Stacking of close-packed layers, with J₁, J₂, J₃ and K

An infinite stack of close-packed layers has each layer in position A, B or C, unlike the one below. Let σᵢ = +1 if the step to layer i is A→B, B→C or C→A, and −1 otherwise. The energy is the sum over i of w = −J₁σᵢ₋₁σᵢ − J₂σᵢ₋₂σᵢ − J₃σᵢ₋₃σᵢ − Kσᵢ₋₅σᵢ₋₄σᵢ₋₁σᵢ. Bound the least energy per layer, E₀, over all sequences, for (J₁, J₂, J₃, K) = (−8, −1, 4, 5), (−1, −3, −1, −2) and (5, −6, 5, −5).

Call a layer h if its two neighbours have the same position, and c otherwise. Then σ changes sign exactly at the h layers, so the letters fix every term. A sequence is a walk v → v′ on 16 states, the last four symbols, and w(x) is the cost of appending x. For any function u, u(v′) − u(v) telescopes, so E₀ ≥ min [w + u(v′) − u(v)] over all steps. Any cycle's mean cost is an upper bound, and the best u reaches the minimum mean cycle.

For (−8, −1, 4, 5), no step is cheaper than appending h to hchc, so E₀ ≥ −8 − 1 − 4 − 5 = −18. Let fₖ(v) = min [w + fₖ₋₁(v′)], with f₀ = 0, be the least cost of k steps from v.

v | w(c) | w(h) | f₁ | f₂ | f₃ | f₄
cccc | 0 | 0 | 0 | −6 | −8 | −16
ccch | 6 | −6 | −6 | −8 | −16 | −32
cchc | 8 | −8 | −8 | −14 | −22 | −26
cchh | −2 | 2 | −2 | −10 | −26 | −34
chcc | 0 | 0 | 0 | −16 | −18 | −26
chch | 6 | −6 | −6 | −14 | −18 | −34
chhc | 8 | −8 | −8 | −24 | −32 | −34
chhh | −2 | 2 | −2 | −20 | −36 | −44
hccc | 10 | −10 | −10 | −16 | −18 | −26
hcch | 16 | −16 | −16 | −18 | −26 | −42
hchc | 18 | −18 | −18 | −24 | −32 | −36
hchh | 8 | −8 | −8 | −10 | −28 | −44
hhcc | 10 | −10 | −10 | −26 | −28 | −36
hhch | 16 | −16 | −16 | −24 | −26 | −44
hhhc | 18 | −18 | −18 | −34 | −42 | −44
hhhh | 8 | −8 | −8 | −16 | −26 | −34

Cutting the walk into free pieces of k steps gives E₀ ≥ min fₖ/k = −18, −17, −14, −11. Karp's algorithm finds the cycle (chhh) = 8H, which gives E₀ ≤ −11, leaving gaps of 37%, 32%, 16%, 0. Gaps are relative to the full range of the energy per layer, from the minimum to the maximum mean cycle, 19. Take u = min [fₖ + 11k] over k = 0 to 4. Then no excess Δ = w + u(v′) − u(v) + 11 is negative:

v | u | Δ(c) | Δ(h)
cccc | 0 | 11 | 11
ccch | 0 | 17 | 5
cchc | 0 | 19 | 3
cchh | 0 | 7 | 10
chcc | 0 | 11 | 6
chch | 0 | 10 | 5
chhc | −2 | 17 | 0
chhh | −3 | 0 | 16
hccc | 0 | 21 | 1
hcch | −5 | 32 | 0
hchc | −7 | 36 | 0
hchh | 0 | 17 | 0
hhcc | −4 | 25 | 0
hhch | −5 | 25 | 0
hhhc | −12 | 37 | 0
hhhh | 0 | 7 | 3

Δ vanishes along chhh → hhhc → hhch → hchh → chhh, which repeats (chhh), the polytype 8H with layers ABCBCBAB, so E₀ = (J₁ − J₃ − 2K)/2 = −11. No other cycle ties. A cheapest fault, …(chhh) chhchhh (chhh)…, pays 17 on hchh → chhc. Now vary K alone. As E₀ is concave, certificates at the crossings and limits (not shown) prove the whole table.

a ground state | E₀ | range
(cchchhch) = 8H | (2K − 1)/2 | K ≤ −41/4
(chchh) = 10H | (3K − 23)/5 | −41/4 ≤ K ≤ −9
(chh) = 9R | (K − 21)/3 | −9 ≤ K ≤ 3/4
(chhh) = 8H | −6 − K | K ≥ 3/4

For (−1, −3, −1, −2), no step is cheaper than appending h to cccc, so E₀ ≥ −1 − 3 − 1 − 2 = −7.

v | w(c) | w(h) | f₁ | f₂ | f₃ | f₄ | f₅ | f₆ | f₇
cccc | 7 | −7 | −7 | −8 | −13 | −14 | −15 | −20 | −25
ccch | −1 | 1 | −1 | −6 | −7 | −8 | −13 | −18 | −23
cchc | 5 | −5 | −5 | −6 | −7 | −12 | −17 | −22 | −23
cchh | 1 | −1 | −1 | −4 | −9 | −10 | −15 | −20 | −25
chcc | 7 | −7 | −7 | −12 | −17 | −18 | −19 | −24 | −29
chch | −1 | 1 | −1 | −2 | −7 | −12 | −17 | −18 | −23
chhc | 5 | −5 | −5 | −10 | −11 | −16 | −21 | −26 | −27
chhh | 1 | −1 | −1 | −4 | −5 | −10 | −11 | −16 | −21
hccc | 3 | −3 | −3 | −4 | −9 | −10 | −11 | −16 | −21
hcch | −5 | 5 | −5 | −10 | −11 | −12 | −17 | −22 | −27
hchc | 1 | −1 | −1 | −6 | −11 | −16 | −17 | −18 | −23
hchh | −3 | 3 | −3 | −8 | −13 | −14 | −19 | −24 | −29
hhcc | 3 | −3 | −3 | −8 | −13 | −14 | −15 | −20 | −25
hhch | −5 | 5 | −5 | −6 | −11 | −16 | −21 | −22 | −23
hhhc | 1 | −1 | −1 | −6 | −7 | −12 | −17 | −22 | −23
hhhh | −3 | 3 | −3 | −4 | −9 | −10 | −15 | −20 | −25

So E₀ ≥ min fₖ/k = −7, −6, −17/3, −9/2, −21/5, −13/3, −29/7. Karp's algorithm finds the cycle (cchchhch) = 8H, which gives E₀ ≤ −7/2, leaving gaps of 33%, 24%, 21%, 9.5%, 6.7%, 7.9%, 6.1%. Gaps are relative to the full range, 21/2. Take u = min [fₖ + (7/2)k] over k = 0 to 7. Then no excess Δ = w + u(v′) − u(v) + 7/2 is negative:

v | u | Δ(c) | Δ(h)
cccc | −7/2 | 21/2 | 0
ccch | 0 | 1 | 4
cchc | −3/2 | 7/2 | 0
cchh | −1/2 | 0 | 3
chcc | −13/2 | 17 | 0
chch | 0 | 1/2 | 0
chhc | −5 | 11 | 0
chhh | 0 | 7/2 | 2
hccc | 0 | 3 | 1/2
hcch | −3 | 0 | 11
hchc | −2 | 0 | 9/2
hchh | −9/2 | 0 | 11
hhcc | −5/2 | 9 | 0
hhch | −7/2 | 0 | 15/2
hhhc | −1 | 3 | 0
hhhh | −1/2 | 0 | 13/2

Δ vanishes along hhch → hchc → chcc → hcch → cchc → chch → hchh → chhc → hhch, which repeats (cchchhch), the polytype 8H with layers ABCACBCB, so E₀ = (J₂ + 2K)/2 = −7/2. No other cycle ties. A cheapest fault, …(cchchhch) cchchcchchhch (cchchhch)…, pays 1/2 on chch → hchc. Now vary J₂ alone.

a ground state | E₀ | range
(ch) = 4H | 2 + J₂ | J₂ ≤ −9
(cchch) = 15R | (3J₂ − 8)/5 | −9 ≤ J₂ ≤ −4
(cchchhch) = 8H | (J₂ − 4)/2 | −4 ≤ J₂ ≤ 0
(cccchhhh) = 24R | (−4 − J₂)/2 | 0 ≤ J₂ ≤ 4
(h) = 2H | −J₂ | J₂ ≥ 4

For (5, −6, 5, −5), no step is cheaper than appending c to hchh, so E₀ ≥ −5 − 6 − 5 − 5 = −21.

v | w(c) | w(h) | f₁ | f₂ | f₃ | f₄ | f₅ | f₆ | f₇
cccc | 1 | −1 | −1 | −2 | −13 | −22 | −33 | −44 | −55
ccch | −1 | 1 | −1 | −12 | −21 | −32 | −43 | −54 | −55
cchc | 11 | −11 | −11 | −12 | −31 | −42 | −53 | −54 | −63
cchh | −11 | 11 | −11 | −22 | −33 | −34 | −43 | −54 | −65
chcc | 1 | −1 | −1 | −12 | −23 | −24 | −43 | −54 | −65
chch | −1 | 1 | −1 | −20 | −31 | −42 | −43 | −52 | −63
chhc | 11 | −11 | −11 | −22 | −23 | −32 | −43 | −54 | −65
chhh | −11 | 11 | −11 | −12 | −23 | −28 | −33 | −44 | −55
hccc | −9 | 9 | −9 | −10 | −11 | −22 | −31 | −42 | −53
hcch | −11 | 11 | −11 | −22 | −23 | −42 | −53 | −64 | −65
hchc | 1 | −1 | −1 | −2 | −21 | −32 | −43 | −44 | −53
hchh | −21 | 21 | −21 | −32 | −43 | −44 | −53 | −64 | −75
hhcc | −9 | 9 | −9 | −18 | −19 | −20 | −33 | −44 | −55
hhch | −11 | 11 | −11 | −12 | −21 | −32 | −43 | −54 | −55
hhhc | 1 | −1 | −1 | −12 | −17 | −22 | −33 | −44 | −55
hhhh | −21 | 21 | −21 | −22 | −33 | −38 | −43 | −54 | −65

So E₀ ≥ min fₖ/k = −21, −16, −43/3, −11, −53/5, −32/3, −75/7. Karp's algorithm finds the cycle (chchh) = 10H, which gives E₀ ≤ −43/5, leaving gaps of 42%, 25%, 19%, 8.1%, 6.8%, 7.0%, 7.1%. Gaps are relative to the full range, 148/5. Take u = min [fₖ + (43/5)k] over k = 0 to 7. Then no excess Δ = w + u(v′) − u(v) + 43/5 is negative:

v | u | Δ(c) | Δ(h)
cccc | 0 | 48/5 | 26/5
ccch | −12/5 | 0 | 24/5
cchc | −10 | 124/5 | 0
cchh | −36/5 | 0 | 122/5
chcc | −24/5 | 14 | 0
chch | −38/5 | 76/5 | 0
chhc | −24/5 | 118/5 | 0
chhh | −12/5 | 0 | 48/5
hccc | −2/5 | 0 | 78/5
hcch | −62/5 | 0 | 124/5
hchc | 0 | 24/5 | 0
hchh | −86/5 | 0 | 222/5
hhcc | −4/5 | 0 | 6
hhch | −12/5 | 0 | 24/5
hhhc | 0 | 44/5 | 26/5
hhhh | −62/5 | 0 | 148/5

Δ vanishes along hchh → chhc → hhch → hchc → chch → hchh, which repeats (chchh), the polytype 10H with layers ABCBABACAB, so E₀ = (J₁ + 3J₂ − 3J₃ + 3K)/5 = −43/5. No other cycle ties. A cheapest fault, …(chchh) chh (chchh)…, pays 24/5 on hhch → hchh. Now vary J₃ alone.

a ground state | E₀ | range
(cch) = 6H | (3J₃ − 16)/3 | J₃ ≤ −17/3
(cchch) = 15R | (3J₃ − 38)/5 | −17/3 ≤ J₃ ≤ −2/3
(cchchhch) = 8H | −8 | −2/3 ≤ J₃ ≤ 4
(chchh) = 10H | (−28 − 3J₃)/5 | 4 ≤ J₃ ≤ 9
(chh) = 9R | −2 − J₃ | J₃ ≥ 9